Casimir bounds for a Heisenberg magnet on an infinite decorated chain of four sites per cell

Site i has spin sᵢ and spin vector Sᵢ (ħ = 1). H is the sum of h over all shifts of the site numbers by multiples of 4. Enclose the ground-state energy per cell, e₀, for
  (a) h = 2S₁·S₂ + 3S₁·S₃ + 2S₂·S₃ + 3S₂·S₄ + 2S₃·S₈ + 2S₄·S₆ + 3S₄·S₇, with spin 1/2 on sites 1 and 2; 5/2 on sites 3 and 4
  (b) h = S₁·S₂ + S₁·S₃ + S₂·S₃ + S₂·S₄ + S₃·S₈ + S₄·S₆ + S₄·S₇, with all spins 1/2
  (c) h = S₁·S₂ + 3S₁·S₃ + S₂·S₃ + S₂·S₄ + 2S₃·S₈ + S₄·S₆ + 3S₄·S₇, with all spins 1/2

(a) Giving each term its own lowest eigenvalue, e₀ ≥ −251/4. Larger blocks can do better, and the addition of angular momenta solves some of them. Translates of a term count as the same term.

If the spins of two groups of sites add up to p ≥ q, the scalar product of their spin vectors is at least −q(p + 1). Allowing stars (a site with some of its neighbours), write h as the sum of the left sides in
  S₂·S₄ ≥ −(1/2)·(7/2) = −7/4
  S₁·(S₂ + S₃) ≥ −(1/2)·4 = −2
  S₆·(S₄ + S₅ + S₇ + S₈) ≥ −(1/2)·9 = −9/2
  S₇·(S₄ + S₅) ≥ −(5/2)·4 = −10
  S₇·(S₄ + S₅ + S₆ + S₁₂) ≥ −(5/2)·7 = −35/2
  S₈·(S₃ + S₆ + S₁₀ + S₁₁) ≥ −35/2
The shared terms add up: 1 + 1 + 1 = 3 for S₂·S₄, S₁·S₃, S₄·S₇; 1 + 1 = 2 for S₁·S₂, S₄·S₆, S₂·S₃, S₃·S₈. So e₀ ≥ −213/4 = −53.25.

Over all pairs of a group with total spin S, Σ Sᵢ·Sⱼ = [S(S+1) − Σ sᵢ(sᵢ+1)]/2. Allowing fully connected groups, write h as the sum of the left sides in
  2S₁·S₃ ≥ −2·(1/2)·(7/2) = −7/2
  2S₂·(S₁ + S₄) ≥ −2·(1/2)·4 = −4
  S₇·(S₄ + S₅ + S₆ + S₁₂) ≥ −35/2
  S₈·(S₃ + S₆ + S₁₀ + S₁₁) ≥ −35/2
  S₄·S₆ + S₄·S₇ + S₆·S₇ ≥ (3/4 − 2·(35/4) − 3/4)/2 = −35/4
Here 2 + 1 = 3 for S₁·S₃, S₂·S₄; 1 + 1 + 1 = 3 for S₄·S₇; 1 + 1 = 2 for S₂·S₃, S₃·S₈, S₄·S₆. So e₀ ≥ −205/4 = −51.25. Allowing bipartite blocks (two groups with every bond between them) gains nothing.

For an upper bound, take the state, repeated every four sites, with
  S₁ᶻ = 1/2, S₂ᶻ = −1/2, S₃ᶻ = −5/2, S₄ᶻ = 5/2
A bond between separate factors of the state gives ⟨Sᵢᶻ⟩⟨Sⱼᶻ⟩. This gives ⟨h⟩ = 2·(1/2)·(−1/2) + 3·(1/2)·(−5/2) + 2·(−1/2)·(−5/2) + 3·(−1/2)·(5/2) + 2·(−5/2)·(5/2) + 2·(5/2)·(−1/2) + 3·(5/2)·(−5/2) = −157/4 = −39.25.

Hence −51.25 ≤ e₀ ≤ −39.25, a gap of 31% of the trial energy's depth below the spectrum's mean (at 0).

(b) Term by term, e₀ ≥ −21/4.

Allowing stars, write h as the sum of the left sides in
  (1/2)S₁·(S₂ + S₃) ≥ −(1/2)·(1/2)·2 = −1/2
  (1/2)S₆·(S₄ + S₅ + S₇ + S₈) ≥ −(1/2)·(1/2)·3 = −3/4
  (1/2)S₇·(S₄ + S₅ + S₆ + S₁₂) ≥ −3/4
  (1/2)S₈·(S₃ + S₆ + S₁₀ + S₁₁) ≥ −3/4
Here 1/2 + 1/2 = 1 for S₁·S₂, S₁·S₃, S₄·S₆, S₂·S₃, S₂·S₄, S₄·S₇, S₃·S₈. So e₀ ≥ −11/4 = −2.75.

Allowing fully connected groups, write h as the sum of the left sides in
  S₈·(S₃ + S₆ + S₁₀ + S₁₁) ≥ −(1/2)·3 = −3/2
  S₁·S₂ + S₁·S₃ + S₂·S₃ ≥ (3/4 − 3·(3/4))/2 = −3/4
So e₀ ≥ −9/4 = −2.25. Allowing bipartite blocks gains nothing.

For an upper bound, take the state, repeated every four sites, with
  S₄ + S₅ (spin 1) and S₆ + S₇ (spin 1) coupled to spin 0, with scalar product −2
In a group of sites at its largest spin p, Sᵢ acts as sᵢ/p times the group's spin, and an inner bond gives sᵢsⱼ. This gives ⟨h⟩ = −1/2 − 1/2 + 1/4 − 1/2 − 1/2 = −7/4 = −1.75.

Hence −2.25 ≤ e₀ ≤ −1.75, a gap of 29% of the trial energy's depth below the spectrum's mean (at 0). A ring of 12 sites gives −2.086 (uncertified).

(c) Term by term, e₀ ≥ −9.

Allowing stars, write h as the sum of the left sides in
  S₁·(S₂ + S₃) ≥ −(1/2)·2 = −1
  S₇·(S₄ + S₅) ≥ −1
  S₇·(S₄ + S₅ + S₆ + S₁₂) ≥ −3/2
  S₈·(S₃ + S₆ + S₁₀ + S₁₁) ≥ −3/2
Here 1 + 1 + 1 = 3 for S₁·S₃, S₄·S₇; 1 + 1 = 2 for S₃·S₈. So e₀ ≥ −5.

Allowing fully connected groups, write h as the sum of the left sides in
  S₇·(S₄ + S₅) ≥ −1
  S₇·(S₄ + S₅ + S₁₂) ≥ −(1/2)·(5/2) = −5/4
  S₈·(S₃ + S₆ + S₁₀ + S₁₁) ≥ −3/2
  S₁·S₂ + S₁·S₃ + S₂·S₃ ≥ −3/4
Here 1 + 1 + 1 = 3 for S₄·S₇, S₁·S₃; 1 + 1 = 2 for S₃·S₈. So e₀ ≥ −9/2 = −4.5. Allowing bipartite blocks gains nothing.

For an upper bound, take the state, repeated every four sites, with
  S₆ + S₇ (spin 1) and S₄ + S₅ (spin 1) coupled to spin 0, with scalar product −2
This gives ⟨h⟩ = −1/2 + 3·(−1/2) + 1/4 − 1/2 + 3·(−1/2) = −15/4 = −3.75.

Hence −4.5 ≤ e₀ ≤ −3.75, a gap of 20% of the trial energy's depth below the spectrum's mean (at 0). A ring of 12 sites gives −4.143.